A ground-state bootstrap for a spin-½ chain with XZX and XX terms

Each site n ∈ ℤ has a spin ½, with Pauli matrices Xₙ, Yₙ, Zₙ, and

H = Σₙ [−XₙZₙ₊₁Xₙ₊₂ − 0.25 XₙXₙ₊₁].

Without a trial state, bound ⟨XₙXₙ₊₁⟩ and the energy per site, e, in every translation-invariant ground state.

Bounds are rounded outwards (lower ones down, upper ones up). Widths and percentages come from the printed bounds.

A ground state is stationary and no local operator A can lower its energy, so ⟨[H, A]⟩ = 0 and ⟨A†[H, A]⟩ ≥ 0. Here

[H, Xₙ] = 2i(−Xₙ₋₁YₙXₙ₊₁),
[H, Yₙ] = 2i(−0.25Xₙ₋₁Zₙ − 0.25ZₙXₙ₊₁ − Xₙ₋₂Zₙ₋₁Zₙ + Xₙ₋₁XₙXₙ₊₁ − ZₙZₙ₊₁Xₙ₊₂),
[H, Zₙ] = 2i(0.25Xₙ₋₁Yₙ + 0.25YₙXₙ₊₁ + Xₙ₋₂Zₙ₋₁Yₙ + YₙZₙ₊₁Xₙ₊₂).

A semidefinite program over locally translation-invariant density matrices on four spins gives only ⟨XₙXₙ₊₁⟩ ≥ −1. Each line adds one equation, or the real part of one inequality, rescaled and with its strings translated to the origin. It was picked for its gain and brevity, from up to 12 violated ones tried at that step. Its value at the previous optimum and the program's new bound follow. Any last steps that gained almost nothing are left out.
- A = X₁Y₂: ⟨Z₁ − 4X₁X₂ + X₁Z₂X₃ + 4X₁Z₂Z₃X₄⟩ = 0 (was 4.00), and now ⟨XₙXₙ₊₁⟩ ≥ −0.720.
- A = 2X₂ + iY₂ − 2X₁Z₂: ⟨2Z₁ + 13X₁X₂ − 10X₁X₃ + 24X₁Z₂X₃ − 8X₁Z₃X₄ + 8X₁Z₂Z₃X₄⟩ ≥ 2 (was −22.94), and now ⟨XₙXₙ₊₁⟩ ≥ −0.437.
- A = X₁ − Z₁X₂: ⟨Z₁ + 6X₁X₂ + 9X₁Z₂X₃ + 4X₁Z₂Z₃X₄⟩ ≥ 0 (was −1.46), and now ⟨XₙXₙ₊₁⟩ ≥ −0.389.

Starting afresh from ⟨XₙXₙ₊₁⟩ ≤ 1:
- A = X₁Y₂: ⟨Z₁ − 4X₁X₂ + X₁Z₂X₃ + 4X₁Z₂Z₃X₄⟩ = 0 (was −4.00), and now ⟨XₙXₙ₊₁⟩ ≤ 0.720.
- A = X₁ + Z₁X₂: ⟨Z₁ + 2X₁X₂ − 7X₁Z₂X₃ + 4X₁Z₂Z₃X₄⟩ ≤ 0 (was 3.91), and now ⟨XₙXₙ₊₁⟩ ≤ 0.628.

Starting afresh from e ≤ 1.016:
- A = 3Y₁ + iZ₁X₂: ⟨10X₁X₂ − 3X₁X₃ + 56X₁Z₂X₃ − 12X₁Z₂X₄⟩ ≥ 3 (was −58.01), and now e ≤ 0.150.
- A = 2Z₁ + iX₁Y₂ + 2iY₁X₂: ⟨9X₁X₂ − 2Y₁Y₂ + 2Z₁Z₂ + 4X₁X₃ + 36X₁Z₂X₃ − 8Z₁X₂X₃ + 16X₁Z₂X₄⟩ ≥ −4 (was −23.63), and now e ≤ 0.068.
- A = 2Z₁ − X₁X₂ − 2iX₁Y₂: ⟨Z₁ + 12X₁X₂ − 4Z₁Z₂ − 8X₁X₃ + 37X₁Z₂X₃ + 16Z₁X₂X₃ + 4X₁Z₂Z₃X₄⟩ ≥ 0 (was −19.54), and now e ≤ 0.032.

The state may be averaged over complex conjugation and over the Pauli strings that commute with H, which settles many equations. With the remaining ones that fit the window (for single strings A within it), and the inequalities of all A on k adjacent spins, the bounds are as follows. Widths are those of e, relative to the estimate |e| ≈ 1.01568 from the trial state below.

spins | k | equations | ⟨XₙXₙ₊₁⟩ | e | width / |e| | time
3 | 1 | 0 | −0.790 to 0.858 | −1.018 to 0.001 | 100% | 0.07 s
4 | 2 | 2 | −0.379 to 0.617 | −1.016 to −0.079 | 92% | 0.09 s
5 | 3 | 14 | 0.1249 to 0.1271 | −1.01574 to −1.01563 | 0.011% | 0.6 s
6 | 3 | 68 | 0.12576 to 0.12624 | −1.01570 to −1.01567 | 0.0030% | 6 s

A matrix-product state of bond dimension 8 has ⟨XₙXₙ₊₁⟩ = 0.1260 and proves e ≤ −1.01568. On six spins:

conditions | ⟨XₙXₙ₊₁⟩
equations only | −0.659 to 0.659
equations, k = 1 | −0.522 to 0.657
equations, k = 2 | −0.357 to 0.578
equations, k = 3 | 0.12576 to 0.12624
e ≤ −1.01568 only | 0.1220 to 0.1304
equations, k = 3, e ≤ −1.01568 | 0.12582 to 0.12624

The interval from commutators, of width 0.00048, is 18 times narrower than the one from the trial energy, of width 0.0084. Without a trial state, the best bounds are 0.12576 ≤ ⟨XₙXₙ₊₁⟩ ≤ 0.12624 and −1.01570 ≤ e ≤ −1.01567. They come from the first table's row for six spins. The programs' certificates are not printed.